Three proposed lower bounds for one electron and charges 3 and 3/4 at R = 1.1

In atomic units and in the continuum, h = −∇²/2 − 3/r₁ − 3/(4r₂), with the centres fixed 1.1 apart. E is its lowest level.
Test these claims.
(a) By Teller's theorem the total energy, with the repulsion (9/4)/1.1, is at least that of the separated parts, so E ≥ −9/2 − (9/4)/1.1.
(b) The 1s orbital of the first centre is that atom's exact ground state, so perturbing it to first order gives E ≥ −9/2 − (3/4)·(1 − 4.3·e^(−6.6))/1.1.
(c) Give the centres 3/5 and 2/5 of the kinetic energy: E ≥ −(9/2)/(3/5) − (9/32)/(2/5).

Final and intermediate bounds are rounded outwards (lower ones down, upper ones up) unless marked otherwise, with their coefficients and those of P rounded in the safe direction. Gaps come from the printed bounds.

1. A bound that holds. Put ξ = (r₁ + r₂)/1.1, η = (r₂ − r₁)/1.1, x = (1 − η)/2 and ψ = (ξ + c)^σ·e^(βη − pξ)P(x), with σ = 4.125/(2p) − 1. Then hψ/ψ + 2p²/1.1² = (GP/P − f)/(2r₁r₂), where y = 1/(ξ + c),
f = σ[2pc + σ + 1 − 2(p(c² − 1) + cσ)y + (σ − 1)(c² − 1)y²] and GP = x(1 − x)(4(p² − β²)P + 4βP′ − P″) + (1 − 2x)((2β − 2.475)P − P′).
By Barta's inequality, P > 0 and GP ≥ P·max f prove that h is at least −2p²/R², with R the distance between the centres. P comes from the power series, and a polynomial is nonnegative on [0, 1] if its coefficients' running sums are.
At p = 1.78, σ = 4.125/3.56 − 1 ≈ 0.15871, and c = 0.96 gives f ≤ 0.727 − 0.004y + 0.011y² ≤ 0.728 for 0 < y ≤ 1/1.96.
With β = 1.2, P = 1 − 0.81x + 0.55x² − 0.07x³ + 0.15x⁴ has GP − 0.728P = 0.007 + 0.00603x + 0.021234x² + 0.013206x³ + 2.470618x⁴ − 1.336508x⁵ − 1.03704x⁶, with running sums 0.007, 0.01303, 0.034264, 0.04747, 2.518088, 1.18158, 0.14454.
So E ≥ −2·1.78²/1.1² ≥ −5.238.

2. A trial state. Take e^(−1.7ξ)Y with Y = 1 + 1.5η + 1.5η² + 0.8η³. The volume element is (ξ² − η²)dξ dη. So for charges Z₁ and Z₂ and a decay rate w in ξ, ⟨h⟩ = 2⟨w²(ξ² − 1) + (1 − η²)Y′²/Y² − R(Z₁ + Z₂)ξ − R(Z₁ − Z₂)η⟩/(R²⟨ξ² − η²⟩), with separate averages over ξ and η. The weight e^(−3.4ξ) on ξ > 1 gives ⟨ξ⟩ = 22/17 and ⟨ξ²⟩ = 509/289. Also
Y² = 1 + 3η + 5.25η² + 6.1η³ + 4.65η⁴ + 2.4η⁵ + 0.64η⁶ and (1 − η²)Y′² = 2.25 + 9η + 13.95η² + 5.4η³ − 10.44η⁴ − 14.4η⁵ − 5.76η⁶.
The weight Y² has mean 132/35 on |η| < 1, and gives ⟨η⟩ = 299/440, ⟨η²⟩ = 3337/5940 and ⟨(1 − η²)Y′²/Y²⟩ = 2327/2200. So
⟨h⟩ ≈ 2(1.7²·0.7612 + 1.0577 − 4.125·1.2941 − 2.475·0.67955)/(1.1²(1.7612 − 0.56178)), and ⟨h⟩ ≤ −5.184.

3. The claims.
(a) comes to −6.545 (rounded up). That's true, as E ≥ −5.238, but the argument fails. Teller's theorem is about the Thomas–Fermi functional, not the Schrödinger equation.
(b) comes to −5.178 (rounded down), and is false: the trial state lies at least 0.006 below it. E is concave in the second charge, so its tangent is an upper bound.
(c) comes to −8.204 (rounded down), and is sound. The best share for the first is 4/5, which gives −225/32.

Result: −5.238 ≤ E ≤ −5.184. Relative to the trial state's total binding, 5.184, the gaps are 1.0% (local energy) and 58.3% (claim (c)).